E⊗e Jahn–Teller model with spin–orbit splitting: which of two sectors lies lower

A doublet (σz = ±1, σ₊ = σ₋† = |↑⟩⟨↓|) couples to the two circular components a and b of an untruncated vibration. In units of a's quantum,
H = a†a + b†b + 1.5σz + 1.5(aσ₊ + a†σ₋) + 1.5(b†σ₊ + bσ₋).
E₁ is the lowest energy among the states that H connects to |0,0,↓⟩ (no quanta in a, none in b), and E₂ the same for |0,1,↓⟩. Enclose E₂ − E₁.

Bounds, which may include a small safety margin, are rounded outwards (lower ones down, upper ones up), and pivots are rounded down. Gaps come from the printed numbers.

First sector. aσ₊ annihilates |0,0,↓⟩, and b†σ₊ and a†σ₋ alternately generate |0,0,↓⟩, |0,1,↑⟩, |1,1,↓⟩, |1,2,↑⟩, |2,2,↓⟩, …. In this chain d(n) = ⟨n|H|n⟩ and β(n) = ⟨n−1|H|n⟩², counting sites from 0.
|j,j,↓⟩: d(2j) = j + j − 1.5 = 2j − 1.5, β(2j) = 2.25j.
|j,j+1,↑⟩: d(2j+1) = j + (j+1) + 1.5 = 2j + 2.5, β(2j+1) = 2.25(j+1).
Thus d = −1.5, 2.5, 0.5, 4.5, 2.5, 6.5, 4.5, 8.5, … and β = 0, 2.25, 2.25, 4.5, 4.5, 6.75, 6.75, 9, ….

Second sector. aσ₊ annihilates |0,1,↓⟩, and b†σ₊ and a†σ₋ alternately generate |0,1,↓⟩, |0,2,↑⟩, |1,2,↓⟩, |1,3,↑⟩, |2,3,↓⟩, ….
|j,j+1,↓⟩: d(2j) = j + (j+1) − 1.5 = 2j − 0.5, β(2j) = 2.25j.
|j,j+2,↑⟩: d(2j+1) = j + (j+2) + 1.5 = 2j + 3.5, β(2j+1) = 2.25(j+2).
Thus d = −0.5, 3.5, 1.5, 5.5, 3.5, 7.5, 5.5, 9.5, … and β = 0, 4.5, 2.25, 6.75, 4.5, 9, 6.75, 11.25, ….

In the first sector, ψ = (50, −22, 18, −7, 3) has Σψ² = 3366 and Σdψ² = −3750 + 1210 + 162 + 220.5 + 22.5 = −2135, and the links subtract 2(1100√2.25 + 396√2.25 + 126√4.5 + 21√4.5) ≥ 5111.6, so ⟨H⟩ ≤ (−2135 − 5111.6)/3366 ≤ −2.152. For any weight q > 0, a link can lower the energy by at most qψ(n)² + (β/q)ψ(n−1)², by a completed square. So H ≥ diag R, with R(n) = d(n) − q(n) − β(n+1)/q(n+1) and q(0) = 0. In the second sector, q(2j) = 1.5j and q(2j+1) = 1.5(j+2) give
R(2j) = 2j − 0.5 − 1.5j − 1.5 = 0.5j − 2,
R(2j+1) = 2j + 3.5 − 1.5(j+2) − 1.5 = 0.5j − 1.
Beyond site 4, R(n) ≥ R(6) = −0.5 ≥ x = −1.629, so there the pivots of H − x, eliminated inwards by p(n) = d(n) − x − β(n+1)/p(n+1), are at least q(n). From q(5) = 6, rounding down:
p(4): 5.129 − 9/6 → 3.629
p(3): 7.129 − 4.5/3.629 → 5.888
p(2): 3.129 − 6.75/5.888 → 1.982
p(1): 5.129 − 2.25/1.982 → 3.993
p(0): 1.129 − 4.5/3.993 → 0.002
All are positive, so E₂ ≥ −1.629 > −2.152 ≥ E₁.

Conversely, for E₂, ψ = (50, −26, 19, −8, 3) has Σψ² = 3610 and Σdψ² = −1250 + 2366 + 541.5 + 352 + 31.5 = 2041, and the links subtract 2(1300√4.5 + 494√2.25 + 152√6.75 + 24√4.5) ≥ 7889, so ⟨H⟩ ≤ (2041 − 7889)/3610 ≤ −1.619. For E₁, q(2j) = 1.5j and q(2j+1) = 1.5(j+1) give
R(2j) = 2j − 1.5 − 1.5j − 1.5 = 0.5j − 3,
R(2j+1) = 2j + 2.5 − 1.5(j+1) − 1.5 = 0.5j − 0.5.
Beyond site 4, R(n) ≥ R(6) = −1.5 ≥ x = −2.161, and from q(5) = 4.5:
p(4): 4.661 − 6.75/4.5 → 3.161
p(3): 6.661 − 4.5/3.161 → 5.237
p(2): 2.661 − 4.5/5.237 → 1.801
p(1): 4.661 − 2.25/1.801 → 3.411
p(0): 0.661 − 2.25/3.411 → 0.001
Hence 0.523 ≤ E₂ − E₁ ≤ −1.619 + 2.161 = 0.542.

With more digits, and the two gaps' sum relative to the splitting of about 0.531:
last site kept | E₁ | E₂ | both gaps/splitting | decided | time
1 | [−2.50, −1.99] | [−1.72, −1.41] | 1.5 | yes | 7 ms
2 | [−2.26, −2.10] | [−1.68, −1.54] | 0.56 | yes | 7 ms
4 | [−2.1599, −2.1531] | [−1.6275, −1.6203] | 0.026 | yes | 6 ms
5 | [−2.15654, −2.15580] | [−1.6254, −1.6242] | 0.0037 | yes | 7 ms
7 | [−2.156357, −2.156340] | [−1.625007, −1.624983] | 7.7e-5 | yes | 8 ms
So 0.531333 ≤ E₂ − E₁ ≤ 0.531374 from the last row, against 1 without the coupling. The last row's upper states have ⟨a†a⟩ ≈ 0.120, ⟨b†b⟩ ≈ 0.278 and ⟨σz⟩ ≈ −0.686, against ⟨a†a⟩ ≈ 0.140, ⟨b†b⟩ ≈ 1.35 and ⟨σz⟩ ≈ −0.578 (uncertified).

With the couplings scaled by λ:
λ | E₂ − E₁
0.25 | [0.965, 0.966]
0.5 | [0.864, 0.865]
0.75 | [0.711, 0.712]
1 | [0.531, 0.532]
1.25 | [0.363, 0.364]
1.5 | [0.241, 0.242]
2 | [0.122, 0.123]